# Second-order perturbation theory made rigorous with dressed annihilators: 4 electrons in 4 orbitals of pyridazine

Pyridazine (C₄H₄N₂, SMILES c1ccnnc1, with its heavy atoms numbered from the left). Bond lengths in Å: C1–C2 1.38; C2–C3 1.39; C2–H8 1.08. We keep 4 electrons in 4 localized RHF/6-31G orbitals, and freeze the other 38. Filled in the mean field: 1 = σ(C2–H8), 2 = π(C1–C2–C3). Empty: 3 = π*(C1–C2–C3), 4 = σ*(C2–H8).

H = Σ h_pq E_pq + ½ Σ (pq|rs) (E_pq E_rs − δ_qr E_ps), where E_pq = a†_p↑ a_q↑ + a†_p↓ a_q↓. It is defined by these rounded integrals, in millihartree, with h_pq = h_qp and (pq|rs) = (qp|rs) = (rs|pq). Any others are zero.
h11 = −2128, h22 = −1539, h33 = −1249, h44 = −1211, h14 = −142, h23 = 278
(11|11) = 695, (11|22) = 363, (11|33) = 400, (11|44) = 649, (22|22) = 388, (22|33) = 405, (22|44) = 358, (33|33) = 443, (33|44) = 396, (44|44) = 657
(12|12) = 18, (13|13) = 28, (14|14) = 160, (23|23) = 99, (24|24) = 12, (34|34) = 20
(11|14) = 8, (11|23) = −125, (22|14) = 73, (22|23) = −51, (33|14) = 91, (33|23) = −62, (44|14) = −10, (44|23) = −121
(12|13) = −22, (12|24) = 12, (12|34) = −16, (13|24) = −15, (13|34) = 21, (14|23) = −41, (24|34) = −15

Proved bounds are rounded outwards, and the gaps between them come from the printed numbers. Means, estimates and other approximate numbers below are rounded one at a time, so a list of them can miss its exact total in the last digit, and one that shows as zero may just be small.

The aim is to bound the lowest energy E of 4 electrons from below. The plan, which follows Hastings, is to square operators that annihilate the ground state to first order in the repulsion. Write E12 for E_pq with p = 1 and q = 2, n1 = E11, T12 = E12 + E21, a1 = a_1↑ and |A|² = A†A.

## Normal order about the mean field

The mean-field determinant Φ = |2200⟩ has the energy −4835, which is worked out below. Let i and j run over its filled orbitals and a and b over its empty ones, and count holes and excited electrons by x1 = 2 − n1, x2 = 2 − n2, x3 = n3 and x4 = n4. Then
H = −4835 + F + V + V† + W,
where V = ½ Σ (ia|jb) E_ai E_bj excites two electrons:
V = 14 E31² − 15 E31E42 + 80 E41² − 41 E41E32 + 49.5 E32² + 6 E42²
W is the rest of the repulsion, written with operators X_pq (p ≤ q) that give zero on Φ: the de-excitations E_ia, the T_ij and T_ab, and δn_p, which is n_p less its value in Φ. It is Σ (pq|rs) X_pq† X_rs, with a factor ½ on each term in which neither X is a de-excitation. That leaves a one-electron operator F. It is the Fock operator, measured from Φ,
725 x1 + 443 x2 + 234 x3 + 631 x4 − T23
less the self-repulsion that W gives to a single hole or excited electron, which is ½ Σ_k (ik|kj) or ½ Σ_c (ac|cb), summed over the orbitals on its own side:
F = 368.5 x1 + 240 x2 + 2.5 x3 + 292.5 x4 − T23

## A trial state

H is small enough to diagonalize numerically, so we use the ground state and its energy to choose a short trial state, allowing up to seven configurations and 26 determinants in all. For an upper bound, mix these configurations, where |2200⟩ means a†_1↑ a†_1↓ a†_2↑ a†_2↓ acting on the vacuum, and so on:
φ1 = |2200⟩
φ2 = |0202⟩
φ3 = |2020⟩
φ4 = |↑↑↓↓⟩ − 2|↑↓↑↓⟩ + |↑↓↓↑⟩ + |↓↑↑↓⟩ − 2|↓↑↓↑⟩ + |↓↓↑↑⟩
φ5 = |0220⟩
φ6 = |0022⟩
The determinant |2200⟩ has the energy −2·2128 − 2·1539 + 695 + 388 + 4·363 − 2·18 = −4835. By the Slater–Condon rules, the lower triangle of ⟨φi|H + 4835|φj⟩ is
φ1: 0
φ2: 160, 1788
φ3: 99, 0, 763
φ4: −246, −150, −150, 16650
φ5: 28, 20, 18, 96, 1512
φ6: 0, 99, 160, −246, 12, 2559
Take ψ = 200 φ1 − 17 φ2 − 25 φ3 + 3 φ4 − 3 φ5 + 2 φ6. Then ⟨ψ|H + 4835|ψ⟩ = −1224515 and ⟨ψ|ψ⟩ = 41035, so E ≤ −4835 − 1224515/41035 ≤ −4864.8.

For comparison, second-order perturbation theory lowers the energy by Σ (ia|jb)(2 (ia|jb) − (ib|ja))/(ε_a + ε_b − ε_i − ε_j). With the diagonal of the Fock matrix as ε, and one term for each set of orbitals, that is 784/1918 + 5164/2033 + 25600/2712 + 9801/1354 + 144/2148 ≈ 19.7. It is an estimate, and not a bound in either direction.

## Dropping the rest of the repulsion

W gives zero on Φ, so dropping it costs nothing at first order. But it has to be nonnegative, and the factor ½, or the rounding of the integrals, can spoil that. Here T12² has the coefficient 9, |E13|² has 28 and each of their cross terms −22, whose square is more than the product. Add a little of some |X|², and pay for that out of F, using |E_ia|² ≤ x_i + x_a, δn_p² ≤ 2 x_p, and T_pq² ≤ 2 x_p + 2 x_q for two filled or two empty orbitals. Where W has some to spare, it can give to F instead, because an integer q has q² ≥ ±q. We tune these amounts numerically for the best bound, together with the weights of the squares in the next section.

Since the δn add up to zero, δn4 can be eliminated, and an exact Cholesky factorization of the coefficients then shows that
W + 10 δn4² + 8 T12² + 18|E13|² + 12|E24|² + 8 T34² − 30 δn1² − 5 δn2² ≥ 0.
The terms after W are at most 4 x1 + 23 x2 + 34 x3 + 48 x4, which comes out of F.

## Dressing the annihilators

To first order the ground state is (1 − ½ Σ t_iajb E_ai E_bj) Φ, for some amplitudes t. To that order it is annihilated by a_a + θ_a and by a_i† + θ_i, where
θ_a = Σ t_iajb a_i E_bj (summed over i, j, b) and θ_i = −Σ t_iajb a_a† E_bj (summed over a, j, b).
Square each of these with a weight w_p, and add its partner w_p |θ_p†|², and the same for spin down. The squares contain w_p x_p, which comes out of F. Their cross terms add up to exactly V + V† if
t_iajb = (ia|jb)/(w_i + w_a + w_j + w_b).
What remains is the anticommutator w_p (θ†θ + θθ†), in which the partner has cancelled the terms with six fermion operators. To bound it, expand θ = Σ c_m m, where each m is a different product of three operators that create holes or excited electrons. Each m†m + mm† is at most 1. If m and m′ have no factor in common, m† anticommutes with m′. If they share one or two factors, their cross terms are at most ½ |c c′| or |c c′| times the number of holes and excited electrons in the spin orbitals that they don't share.

The constants add up to the second-order formula with w_a in place of ε_a and −w_i in place of ε_i, so the weights should be as large as F allows. Its coefficients of x, after paying for W, are (364.5, 217, −31.5, 244.5). There are as many holes as excited electrons, so a chemical potential can move any amount from one side to the other. Only the sums w_i + w_a matter, and the tightest limit is about w2 + w3 ≤ 185.5. It can be worth exceeding a limit, but then the leftover one-electron operator goes negative, and that is paid for below. To avoid that, some must also be kept back for the cross terms, and a term b T_pq between two filled or two empty orbitals needs the amounts kept back from them to have a product of about b² or more. We alternate between tuning and adjusting what is kept back for the cross terms, and stop after three adjustments. Tuning the weights numerically, together with the changes to W, gives
w1 = 230, w2 = 79, w3 = 79, w4 = 355
The second-order formula then gives 784/618 + 5164/743 + 25600/1170 + 9801/316 + 144/868 ≈ 61.3.
With Σ for the sum over the two spins, and rounding up,
θ1 = −(28/618) a3†E31 + (15/743) a3†E42 − (160/1170) a4†E41 + (41/743) a4†E32
230 Σ (θ1†θ1 + θ1θ1†) ≤ 11.7 + 2.4 x1 + 3 x2 + 4.5 x3 + 4.2 x4
θ2 = (41/743) a3†E41 − (99/316) a3†E32 + (15/743) a4†E31 − (12/868) a4†E42
79 Σ (θ2†θ2 + θ2θ2†) ≤ 16.3 + 1.7 x1 + 1.5 x2 + 2 x3 + 2.1 x4
θ3 = (28/618) a1E31 − (15/743) a1E42 − (41/743) a2E41 + (99/316) a2E32
79 Σ (θ3†θ3 + θ3θ3†) ≤ 16.6 + 3 x1 + 2.9 x2 + 1.6 x3 + 1.8 x4
θ4 = (160/1170) a1E41 − (41/743) a1E32 − (15/743) a2E31 + (12/868) a2E42
355 Σ (θ4†θ4 + θ4θ4†) ≤ 16.8 + 4.3 x1 + 4.8 x2 + 3.9 x3 + 3 x4

Subtracting all this leaves the one-electron operator
123.1 x1 + 125.8 x2 − 122.5 x3 − 121.6 x4 − T23
It is zero in Φ. Filling the lowest eigenvectors of its matrix, with their eigenvalues bounded in exact arithmetic, shows that it is never below −0.6. Hence
E ≥ −4835 − 11.7 − 16.3 − 16.6 − 16.8 − 0.6 = −4897

The lower bound is at most 32.2 below the upper bound. Evaluating each nonnegative part in ψ shows where that slack lies.

| part | slack |
| --- | --- |
| the squares of the dressed operators | 16.4 |
| their partners | 0.8 |
| the bounds on the anticommutators | 1.4 |
| the dropped W, and the bounds on the terms added to it | 12.8 |
| the leftover one-electron operator | 0.7 |
| rounding of the total and of the rows above | 0.1 |

We also tried keeping parts of |E14|² and |E23|² back from W and dressing them too, but that raised the bound by only about 2.6, so we stay with the simpler proof. For such a try we roughly estimate each de-excitation's gain, and take up to four, in the order of their orbitals, from those whose estimates are over 8% of the largest.

## Result

So −4897.0 ≤ E ≤ −4864.8 is proved for this Hamiltonian. The window is 32.2 millihartree wide, against the 29.8 by which the upper bound lies below the mean-field determinant. Diagonalizing in floating point gives E ≈ −4865.1, which isn't part of the proof.

# The same method for two C–N σ bonds and one lone pair of N-methylacetamide

N-methylacetamide (C₃H₇NO, SMILES CNC(C)=O, with its heavy atoms numbered from the left). Bond lengths in Å: C1–N 1.44; N–C3 1.35. We keep 6 electrons in 5 delocalized RHF/6-31G orbitals, named by their main parts, and freeze the other 34. Filled in the mean field: 1 = σ(N–C3) + σ(C1–N), 2 = σ(N–C3) − σ(C1–N), 3 = p(N). Empty: 4 = σ*(C1–N), 5 = σ*(N–C3).

H = Σ h_pq E_pq + ½ Σ (pq|rs) (E_pq E_rs − δ_qr E_ps), where E_pq = a†_p↑ a_q↑ + a†_p↓ a_q↓. It is defined by these rounded integrals, in units of 10 millihartree, with h_pq = h_qp and (pq|rs) = (qp|rs) = (rs|pq). Any others are zero.
h11 = −390, h22 = −343, h33 = −316, h44 = −238, h55 = −241, h12 = −3, h14 = 43, h15 = −27, h24 = −34, h25 = −36
(11|11) = 70, (11|22) = 59, (11|33) = 57, (11|44) = 55, (11|55) = 62, (22|22) = 61, (22|33) = 52, (22|44) = 56, (22|55) = 54, (33|33) = 60, (33|44) = 48, (33|55) = 53, (44|44) = 61, (44|55) = 46, (55|55) = 66
(12|12) = 13, (13|13) = 8, (14|14) = 9, (15|15) = 8, (23|23) = 3, (24|24) = 10, (25|25) = 10, (34|34) = 3, (35|35) = 2, (45|45) = 6
(11|12) = 4, (11|14) = −11, (11|15) = 6, (11|24) = 8, (11|25) = 5, (11|45) = −4, (22|12) = −3, (22|14) = −6, (22|15) = 4, (22|24) = 4, (22|25) = 7, (22|45) = 3, (33|12) = 1, (33|14) = −10, (33|15) = 6, (33|24) = 9, (33|25) = 9, (44|12) = −9, (44|14) = −6, (44|15) = 6, (44|24) = −1, (44|25) = 5, (44|45) = 5, (55|12) = 9, (55|14) = −6, (55|15) = 1, (55|24) = 10, (55|25) = 4, (55|45) = −5
(12|14) = 2, (12|15) = −2, (12|24) = 4, (12|25) = −2, (12|45) = −6, (13|34) = −3, (13|35) = 2, (14|15) = −4, (14|24) = −6, (14|25) = −5, (14|45) = 1, (15|24) = −1, (15|25) = 6, (15|45) = 2, (23|34) = 1, (23|35) = 1, (24|25) = 4, (24|45) = −3, (25|45) = 3, (34|35) = −1

The aim is to bound the lowest energy E of 6 electrons from below.

## Normal order about the mean field

The mean-field determinant Φ = |22200⟩ has the energy −1283, which is worked out below. Let i and j run over its filled orbitals and a and b over its empty ones, and count holes and excited electrons by x1 = 2 − n1, x2 = 2 − n2, x3 = 2 − n3, x4 = n4 and x5 = n5. Then
H = −1283 + F + V + V† + W,
where V = ½ Σ (ia|jb) E_ai E_bj excites two electrons:
V = 4.5 E41² − 4 E41E51 − 6 E41E42 − 5 E41E52 + 4 E51² − E51E42 + 6 E51E52 + 5 E42² + 4 E42E52 + 5 E52² + 1.5 E43² − E43E53 + E53²
W is the rest of the repulsion, written with operators X_pq (p ≤ q) that give zero on Φ: the de-excitations E_ia, the T_ij and T_ab, and δn_p, which is n_p less its value in Φ. That leaves a one-electron operator F. It is the Fock operator, measured from Φ,
109 x1 + 76 x2 + 49 x3 + 58 x4 + 77 x5 − T14 − T15 + T24 − T45
less the self-repulsion that W gives to a single hole or excited electron, which is ½ Σ_k (ik|kj) or ½ Σ_c (ac|cb), summed over the orbitals on its own side:
F = 63.5 x1 + 37.5 x2 + 13.5 x3 + 24.5 x4 + 41 x5 + 0.5 T12 − T14 − T15 + T24 − T45

## A trial state

H is small enough to diagonalize numerically, so we use the ground state and its energy to choose a short trial state, allowing up to seven configurations and 26 determinants in all. For an upper bound, mix these configurations, where |↑↓220⟩ means a†_1↑ a†_2↓ a†_3↑ a†_3↓ a†_4↑ a†_4↓ acting on the vacuum, and so on:
φ1 = |22200⟩
φ2 = |20220⟩
φ3 = |20202⟩
φ4 = |↑↑2↓↓⟩ + |↑↓2↑↓⟩ − 2|↑↓2↓↑⟩ − 2|↓↑2↑↓⟩ + |↓↑2↓↑⟩ + |↓↓2↑↑⟩
φ5 = |↑↓220⟩ − |↓↑220⟩
φ6 = |02220⟩
φ7 = |↑↓202⟩ − |↓↑202⟩
The determinant |22200⟩ has the energy −2·390 − 2·343 − 2·316 + 70 + 61 + 60 + 4·59 + 4·57 + 4·52 − 2·13 − 2·8 − 2·3 = −1283. By the Slater–Condon rules, the lower triangle of ⟨φi|H + 1283|φj⟩ is
φ1: 0
φ2: 10, 186
φ3: 10, 6, 237
φ4: 30, −36, −6, 2832
φ5: 12, −18, 0, 54, 462
φ6: 9, 13, 0, −6, −32, 263
φ7: −12, 0, 30, −54, 12, 0, 526
Take ψ = 200 φ1 − 11 φ2 − 9 φ3 − 2 φ4 − 6 φ5 − 7 φ6 + 5 φ7. Then ⟨ψ|H + 1283|ψ⟩ = −91186 and ⟨ψ|ψ⟩ = 40421, so E ≤ −1283 − 91186/40421 ≤ −1285.25.

For comparison, second-order perturbation theory lowers the energy by Σ (ia|jb)(2 (ia|jb) − (ib|ja))/(ε_a + ε_b − ε_i − ε_j). With the diagonal of the Fock matrix as ε, and one term for each set of orbitals, that is 81/334 + 32/353 + 72/301 + 84/320 + 64/372 + 72/339 + 100/268 + 32/287 + 100/306 + 9/214 + 2/233 + 4/252 ≈ 2.10.

## Dropping the rest of the repulsion

W gives zero on Φ, so dropping it costs nothing at first order. But it has to be nonnegative, and the factor ½, or the rounding of the integrals, can spoil that. Add a little of some |X|², and pay for that out of F, using |E_ia|² ≤ x_i + x_a, δn_p² ≤ 2 x_p, and T_pq² ≤ 2 x_p + 2 x_q for two filled or two empty orbitals. Where W has some to spare, it can give to F instead, because an integer q has q² ≥ ±q.

Since the δn add up to zero, δn5 can be eliminated, and an exact Cholesky factorization of the coefficients then shows that
W + 3.1 δn1² + 0.2 δn3² + 0.1 T12² + 1.2|E14|² + 1.3|E24|² + 1.4|E25|² − 0.1 δn5² ≥ 0.
The terms after W are at most 7.6 x1 + 2.9 x2 + 0.4 x3 + 2.5 x4 + 1.3 x5, which comes out of F.

## Dressing the annihilators

The constants add up to the second-order formula with w_a in place of ε_a and −w_i in place of ε_i, so the weights should be as large as F allows. Its coefficients of x, after paying for W, are (55.9, 34.6, 13.1, 22, 39.7). Only the sums w_i + w_a matter, and the tightest limit is about w3 + w4 ≤ 35.1. It can be worth exceeding a limit, but then the leftover one-electron operator goes negative, and that is paid for below. Tuning the weights numerically, together with the changes to W, gives
w1 = 44, w2 = 29, w3 = 13, w4 = 13, w5 = 34
The second-order formula then gives 81/114 + 32/135 + 72/99 + 84/120 + 64/156 + 72/141 + 100/84 + 32/105 + 100/126 + 9/52 + 2/73 + 4/94 ≈ 5.83.
With Σ for the sum over the two spins, and rounding up,
θ1 = −(9/114) a4†E41 + (4/135) a4†E51 + (6/99) a4†E42 + (5/120) a4†E52 + (4/135) a5†E41 − (8/156) a5†E51 + (1/120) a5†E42 − (6/141) a5†E52
44 Σ (θ1†θ1 + θ1θ1†) ≤ 1.68 + 0.79 x1 + 1.02 x2 + 1.42 x4 + 1.47 x5
θ2 = (6/99) a4†E41 + (1/120) a4†E51 − (10/84) a4†E42 − (4/105) a4†E52 + (5/120) a5†E41 − (6/141) a5†E51 − (4/105) a5†E42 − (10/126) a5†E52
29 Σ (θ2†θ2 + θ2θ2†) ≤ 1.85 + 0.91 x1 + 0.76 x2 + 1.47 x4 + 1.44 x5
θ3 = −(3/52) a4†E43 + (1/73) a4†E53 + (1/73) a5†E43 − (2/94) a5†E53
13 Σ (θ3†θ3 + θ3θ3†) ≤ 0.11 + 0.05 x4 + 0.05 x5
θ4 = (9/114) a1E41 − (4/135) a1E51 − (6/99) a1E42 − (5/120) a1E52 − (6/99) a2E41 − (1/120) a2E51 + (10/84) a2E42 + (4/105) a2E52 + (3/52) a3E43 − (1/73) a3E53
13 Σ (θ4†θ4 + θ4θ4†) ≤ 0.95 + 0.87 x1 + 0.92 x2 + 0.27 x3 + 0.33 x4 + 0.38 x5
θ5 = −(4/135) a1E41 + (8/156) a1E51 − (1/120) a1E42 + (6/141) a1E52 − (5/120) a2E41 + (6/141) a2E51 + (4/105) a2E42 + (10/126) a2E52 − (1/73) a3E43 + (2/94) a3E53
34 Σ (θ5†θ5 + θ5θ5†) ≤ 1.26 + 1.26 x1 + 1.25 x2 + 0.22 x3 + 0.71 x4 + 0.57 x5

Subtracting all this leaves the one-electron operator
8.07 x1 + 1.65 x2 − 0.39 x3 + 5.02 x4 + 1.79 x5 + 0.5 T12 − T14 − T15 + T24 − T45
It is zero in Φ. Filling the lowest eigenvectors of its matrix, with their eigenvalues bounded in exact arithmetic, shows that it is never below −0.66. Hence
E ≥ −1283 − 1.68 − 1.85 − 0.11 − 0.95 − 1.26 − 0.66 = −1289.51

The lower bound is at most 4.26 below the upper bound.

| part | slack |
| --- | --- |
| the squares of the dressed operators | 2.42 |
| their partners | 0.03 |
| the bounds on the anticommutators | 0.20 |
| the dropped W, and the bounds on the terms added to it | 0.79 |
| the leftover one-electron operator | 0.82 |

We also tried keeping parts of |E14|², |E15|², |E24|² and |E25|² back from W and dressing them too, but tuning showed that little or nothing is worth keeping, so we stay with the simpler proof.

## Result

So −1289.51 ≤ E ≤ −1285.25 is proved for this Hamiltonian. The window is 4.26 wide (about 43 millihartree), against the 2.25 by which the upper bound lies below the mean-field determinant. Diagonalizing in floating point gives E ≈ −1285.91, which isn't part of the proof.

# The same method for two C–N σ bonds and one lone pair of N-methylacetamide with its N–C3 bond stretched to 1.60 Å

N-methylacetamide (C₃H₇NO, SMILES CNC(C)=O, with its heavy atoms numbered from the left), with its N–C3 bond stretched from 1.35 to 1.60 Å. Bond lengths in Å: C1–N 1.44. We keep 6 electrons in 5 delocalized RHF/6-31G orbitals, named by their main parts, and freeze the other 34. Filled in the mean field: 1 = σ(N–C3) + σ(C1–N), 2 = σ(N–C3) − σ(C1–N), 3 = p(N). Empty: 4 = σ*(C1–N) − σ*(N–C3), 5 = σ*(C1–N) + σ*(N–C3).

H = Σ h_pq E_pq + ½ Σ (pq|rs) (E_pq E_rs − δ_qr E_ps), where E_pq = a†_p↑ a_q↑ + a†_p↓ a_q↓. It is defined by these rounded integrals, in units of 10 millihartree, with h_pq = h_qp and (pq|rs) = (qp|rs) = (rs|pq). Any others are zero.
h11 = −364, h22 = −319, h33 = −305, h44 = −236, h55 = −235, h12 = 2, h14 = 45, h15 = 28, h24 = 26, h25 = −42, h45 = 3
(11|11) = 66, (11|22) = 55, (11|33) = 55, (11|44) = 53, (11|55) = 57, (22|22) = 56, (22|33) = 50, (22|44) = 52, (22|55) = 52, (33|33) = 61, (33|44) = 47, (33|55) = 50, (44|44) = 58, (44|55) = 44, (55|55) = 62
(12|12) = 13, (13|13) = 8, (14|14) = 10, (15|15) = 8, (23|23) = 2, (24|24) = 10, (25|25) = 10, (34|34) = 3, (35|35) = 2, (45|45) = 6
(11|12) = −3, (11|14) = −11, (11|15) = −6, (11|24) = −6, (11|25) = 6, (11|45) = 3, (22|12) = 2, (22|14) = −5, (22|15) = −4, (22|24) = −2, (22|25) = 7, (22|45) = −3, (33|14) = −11, (33|15) = −7, (33|24) = −6, (33|25) = 11, (33|45) = −1, (44|12) = 8, (44|14) = −5, (44|15) = −6, (44|24) = 3, (44|25) = 4, (44|45) = −5, (55|12) = −9, (55|14) = −6, (55|15) = −2, (55|24) = −9, (55|25) = 5, (55|45) = 5
(12|14) = −1, (12|15) = −1, (12|24) = 5, (12|25) = 1, (12|45) = −7, (13|23) = 1, (13|34) = −3, (13|35) = −2, (14|15) = 4, (14|24) = 6, (14|25) = −6, (14|45) = −1, (15|24) = −2, (15|25) = −6, (15|45) = 2, (23|34) = −1, (23|35) = 1, (24|25) = −3, (24|45) = −4, (25|45) = −3, (34|35) = 1

The aim is to bound the lowest energy E of 6 electrons from below.

## Normal order about the mean field

The mean-field determinant Φ = |22200⟩ has the energy −1199, which is worked out below. Let i and j run over its filled orbitals and a and b over its empty ones, and count holes and excited electrons by x1 = 2 − n1, x2 = 2 − n2, x3 = 2 − n3, x4 = n4 and x5 = n5. Then
H = −1199 + F + V + V† + W,
where V = ½ Σ (ia|jb) E_ai E_bj excites two electrons:
V = 5 E41² + 4 E41E51 + 6 E41E42 − 6 E41E52 + 4 E51² − 2 E51E42 − 6 E51E52 + 5 E42² − 3 E42E52 + 5 E52² + 1.5 E43² + E43E53 + E53²
W is the rest of the repulsion, written with operators X_pq (p ≤ q) that give zero on Φ: the de-excitations E_ia, the T_ij and T_ab, and δn_p, which is n_p less its value in Φ. That leaves a one-electron operator F. It is the Fock operator, measured from Φ,
99 x1 + 68 x2 + 44 x3 + 45 x4 + 63 x5 + T15 + 2 T24 − T25 − T45
less the self-repulsion that W gives to a single hole or excited electron, which is ½ Σ_k (ik|kj) or ½ Σ_c (ac|cb), summed over the orbitals on its own side:
F = 55.5 x1 + 32.5 x2 + 8.5 x3 + 13 x4 + 29 x5 + T15 + 2 T24 − T25 − T45

## A trial state

H is small enough to diagonalize numerically, so we use the ground state and its energy to choose a short trial state, allowing up to seven configurations and 26 determinants in all. For an upper bound, mix these configurations, where |↑↓220⟩ means a†_1↑ a†_2↓ a†_3↑ a†_3↓ a†_4↑ a†_4↓ acting on the vacuum, and so on:
φ1 = |22200⟩
φ2 = |20220⟩
φ3 = |↑↑2↓↓⟩ + |↑↓2↑↓⟩ − 2|↑↓2↓↑⟩ − 2|↓↑2↑↓⟩ + |↓↑2↓↑⟩ + |↓↓2↑↑⟩
φ4 = |20202⟩
φ5 = |02220⟩
φ6 = |↑↓220⟩ − |↓↑220⟩
φ7 = |↑↓202⟩ − |↓↑202⟩
The determinant |22200⟩ has the energy −2·364 − 2·319 − 2·305 + 66 + 56 + 61 + 4·55 + 4·55 + 4·50 − 2·13 − 2·8 − 2·2 = −1199. By the Slater–Condon rules, the lower triangle of ⟨φi|H + 1199|φj⟩ is
φ1: 0
φ2: 10, 152
φ3: 36, −42, 2394
φ4: 10, 6, −6, 192
φ5: 10, 13, −6, 0, 220
φ6: −12, 16, −54, 0, 26, 386
φ7: 12, 0, 48, −28, 0, 12, 446
Take ψ = 200 φ1 − 13 φ2 − 3 φ3 − 11 φ4 − 9 φ5 + 7 φ6 − 6 φ7. Then ⟨ψ|H + 1199|ψ⟩ = −120478 and ⟨ψ|ψ⟩ = 40649, so E ≤ −1199 − 120478/40649 ≤ −1201.96.

For comparison, second-order perturbation theory lowers the energy by Σ (ia|jb)(2 (ia|jb) − (ib|ja))/(ε_a + ε_b − ε_i − ε_j). With the diagonal of the Fock matrix as ε, and one term for each set of orbitals, that is 100/288 + 32/306 + 72/257 + 112/275 + 64/324 + 72/293 + 100/226 + 18/244 + 100/262 + 9/178 + 2/196 + 4/214 ≈ 2.56.

## Dropping the rest of the repulsion

W gives zero on Φ, so dropping it costs nothing at first order. But it has to be nonnegative, and the factor ½, or the rounding of the integrals, can spoil that. Add a little of some |X|², and pay for that out of F, using |E_ia|² ≤ x_i + x_a, δn_p² ≤ 2 x_p, and T_pq² ≤ 2 x_p + 2 x_q for two filled or two empty orbitals. Where W has some to spare, it can give to F instead, because an integer q has q² ≥ ±q.

Since the δn add up to zero, δn5 can be eliminated, and an exact Cholesky factorization of the coefficients then shows that
W + 2.4 δn1² + 0.1 δn4² + 1.1 δn5² + 1.4|E14|² + 0.1 T23² + 1.3|E24|² + 2.3|E25|² + 0.9|E35|² + 0.6 T45² − 1.5 δn3² ≥ 0.
The terms after W are at most 6.2 x1 + 3.8 x2 − 0.4 x3 + 4.1 x4 + 6.6 x5, which comes out of F.

## Dressing the annihilators

The constants add up to the second-order formula with w_a in place of ε_a and −w_i in place of ε_i, so the weights should be as large as F allows. Its coefficients of x, after paying for W, are (49.3, 28.7, 8.9, 8.9, 22.4). Only the sums w_i + w_a matter, and the tightest limit is about w3 + w4 ≤ 17.8. It can be worth exceeding a limit, but then the leftover one-electron operator goes negative, and that is paid for below. Tuning the weights numerically, together with the changes to W, gives
w1 = 36, w2 = 14, w3 = 4.6, w4 = 4.6, w5 = 16
The second-order formula then gives 100/81.2 + 32/92.6 + 72/59.2 + 112/70.6 + 64/104 + 72/82 + 100/37.2 + 18/48.6 + 100/60 + 9/18.4 + 2/29.8 + 4/41.2 ≈ 11.25.
With Σ for the sum over the two spins, and rounding up,
θ1 = −(10/81.2) a4†E41 − (4/92.6) a4†E51 − (6/59.2) a4†E42 + (6/70.6) a4†E52 − (4/92.6) a5†E41 − (8/104) a5†E51 + (2/70.6) a5†E42 + (6/82) a5†E52
36 Σ (θ1†θ1 + θ1θ1†) ≤ 3.73 + 1.8 x1 + 2.39 x2 + 3.31 x4 + 3.42 x5
θ2 = −(6/59.2) a4†E41 + (2/70.6) a4†E51 − (10/37.2) a4†E42 + (3/48.6) a4†E52 + (6/70.6) a5†E41 + (6/82) a5†E51 + (3/48.6) a5†E42 − (10/60) a5†E52
14 Σ (θ2†θ2 + θ2θ2†) ≤ 3.77 + 1.6 x1 + 1.37 x2 + 2.71 x4 + 2.66 x5
θ3 = −(3/18.4) a4†E43 − (1/29.8) a4†E53 − (1/29.8) a5†E43 − (2/41.2) a5†E53
4.6 Σ (θ3†θ3 + θ3θ3†) ≤ 0.29 + 0.11 x4 + 0.11 x5
θ4 = (10/81.2) a1E41 + (4/92.6) a1E51 + (6/59.2) a1E42 − (6/70.6) a1E52 + (6/59.2) a2E41 − (2/70.6) a2E51 + (10/37.2) a2E42 − (3/48.6) a2E52 + (3/18.4) a3E43 + (1/29.8) a3E53
4.6 Σ (θ4†θ4 + θ4θ4†) ≤ 1.41 + 1.08 x1 + 1.21 x2 + 0.48 x3 + 0.41 x4 + 0.47 x5
θ5 = (4/92.6) a1E41 + (8/104) a1E51 − (2/70.6) a1E42 − (6/82) a1E52 − (6/70.6) a2E41 − (6/82) a2E51 − (3/48.6) a2E42 + (10/60) a2E52 + (1/29.8) a3E43 + (2/41.2) a3E53
16 Σ (θ5†θ5 + θ5θ5†) ≤ 2.08 + 1.95 x1 + 1.98 x2 + 0.43 x3 + 1.1 x4 + 0.9 x5

Subtracting all this leaves the one-electron operator
6.87 x1 + 7.75 x2 + 3.39 x3 − 3.34 x4 − 1.16 x5 + T15 + 2 T24 − T25 − T45
It is zero in Φ. Filling the lowest eigenvectors of its matrix, with their eigenvalues bounded in exact arithmetic, shows that it is never below −2. Hence
E ≥ −1199 − 3.73 − 3.77 − 0.29 − 1.41 − 2.08 − 2 = −1212.28

The lower bound is at most 10.32 below the upper bound.

| part | slack |
| --- | --- |
| the squares of the dressed operators | 6.26 |
| their partners | 0.08 |
| the bounds on the anticommutators | 0.53 |
| the dropped W, and the bounds on the terms added to it | 1.29 |
| the leftover one-electron operator | 2.16 |

We also tried keeping parts of |E14|², |E15|², |E24|² and |E25|² back from W and dressing them too, but tuning showed that little or nothing is worth keeping, so we stay with the simpler proof.

## Result

So −1212.28 ≤ E ≤ −1201.96 is proved for this Hamiltonian. The window is 10.32 wide (about 103 millihartree), against the 2.96 by which the upper bound lies below the mean-field determinant. Diagonalizing in floating point gives E ≈ −1202.67, which isn't part of the proof.